Free energy of the spin-½ Ising antiferromagnet in a tilted field on the Shastry–Sutherland lattice at T = 3

The infinite Shastry–Sutherland lattice has sites A, B, C and D in each cell (x,y). The bonds are A–B, A–B(−1,0), A–C, A–C(0,−1), A–D(−1,−1), B–C, B–D, B–D(0,−1), C–D, C–D(−1,0) and their translates, where a bare letter means cell 0. Each site has Pauli matrices X, Y, Z, and H is the sum of ZᵢZⱼ over bonds and −Xᵢ − 2 Zᵢ over sites. Bound f = −T ln tr e^(−H/T) per site.

Bounds are rounded outwards (lower ones down, upper ones up). Gaps and their scale Δ come from the printed numbers, and Δ is rounded up.

Cover the lattice with copies of a tile of N sites. The product of their Gibbs states gives Nf ≤ −T ln tr e^(−H_tile/T) + ⟨cut bonds⟩ (Gibbs–Bogoliubov). For a lower bound, put bonds related by H's symmetries in one class, and divide each coupling in the tile by the share of its class that the tiles keep. H is then the mean of that tiling's symmetric images, and as f is concave in H, Nf is at least the scaled tile's free energy.

The tile 1 = A, 2 = B, 3 = C, 4 = D has these levels.
−6.837, −1 − 2√5, −4.933, −3.783, −3.220, −2.305, −1.949, −1 (×2), −0.546, −0.155, −1 + 2√5, 3.605, 5.328, 5.347, 13.448
With them unrounded, the trace is e^(2.28) + e^(1.82) + e^(1.64) + e^(1.26) + e^(1.07) + … ≈ 37.673, and the cut bonds add 0.5558, so f ≤ −2.5827. Scaling 1–2, 1–3, 2–3, 2–4, 3–4 by 2 makes the trace e^(2.63) + e^(2.25) + e^(2.16) + e^(1.70) + e^(1.17) + … ≈ 51.528, so f ≥ −2.9566.

These are the bounds from the most compact tiles found, with times that leave out that search.
N | bonds kept | f ≥ | f ≤ | time
4 | 5 of 10 | −2.9566 | −2.5827 | 0.02 s
8 | 12 of 20 | −2.9373 | −2.6269 | 0.1 s

Now order the sites by y, then x, then letter. Give each a shield, a few earlier sites, and let h be its bonds to earlier sites plus its field. By strong subadditivity, f is at least the mean over sites of ⟨h⟩ − T[S(site and shield) − S(shield)]. Each term alone is at least −T ln λmax(R), where R is e^(−h/T) traced over the site.
A has the earlier neighbours B(−1,0), C(0,−1), D(−1,−1), and R has eigenvalues 2.226 (×4), 3.218 (×3), 5.655. Its shield then grows by D(−1,0).
B has the earlier neighbours A, D(0,−1), and R has eigenvalues 2.112, 2.582 (×2), 4.206. Its shield then grows by D(−1,0), C(1,−1).
C has the earlier neighbours B, A, D(−1,0), and R has eigenvalues 2.226 (×4), 3.218 (×3), 5.655. Its shield then grows by D(1,−1).
D has the earlier neighbours C, B, and R has eigenvalues 2.112, 2.582 (×2), 4.206. Its shield then grows by D(1,−1), D(−1,0).
So −(3/4) ln(5.655 × 4.206 × 5.655 × 4.206) gives f ≥ −4.76. The Markov entropy decomposition instead minimizes that mean over density matrices that agree wherever their images under H's symmetries overlap, with shields grown to k sites. Its gap to the best tiling's f ≤ −2.6269 is given relative to Δ = 0.707, the most that the best lower bound lets f lie below −T ln 2.
k | unknown averages | f ≥ | gap/Δ | time
2 | 147 | −2.8628 | 33% | 0.4 s
3 | 309 | −2.8495 | 31% | 0.4 s
4 | 1600 | −2.7864 | 23% | 12 s

These are some uncertified averages in the density matrices that attain those bounds, with a dash where none of them holds the sites.
average | k = 2 | k = 3 | k = 4
⟨ZZ⟩ on A, B | −0.280 | −0.269 | −0.212
⟨ZZ⟩ on A, D(−1,−1) | −0.008 | −0.020 | −0.056
⟨X⟩ on A | 0.262 | 0.266 | 0.277
⟨Z⟩ on A | 0.203 | 0.205 | 0.208
⟨ZZ⟩ on B(−1,0), C(0,−1) | 0.931 | 0.929 | 0.280
⟨ZZ⟩ on B, D(−1,0) | −0.259 | −0.158 | 0.026
⟨ZZ⟩ on A, D(0,−1) | 0.928 | 0.717 | 0.306
⟨ZZ⟩ on D(0,−1), D(−1,0) | – | 0.452 | 0.177
⟨ZZ⟩ on C, D(1,−1) | – | −0.466 | 0.191

With translations as the only lattice symmetry, k = 2 gives −2.8788. For comparison, the high-temperature series −T ln 2 − (15/4)T⁻¹ + 11T⁻² − (303/8)T⁻³ is no bound. It is set beside the bounds on f here.
T | k = 2 ≥ | tiles ≤ | series
12 | −8.614 | −8.531 | −8.576
6 | −4.662 | −4.515 | −4.654
3 | −2.863 | −2.626 | −3.510
3/2 | −2.146 | −1.817 | −9.873
3/4 | −1.916 | −1.539 | −75.742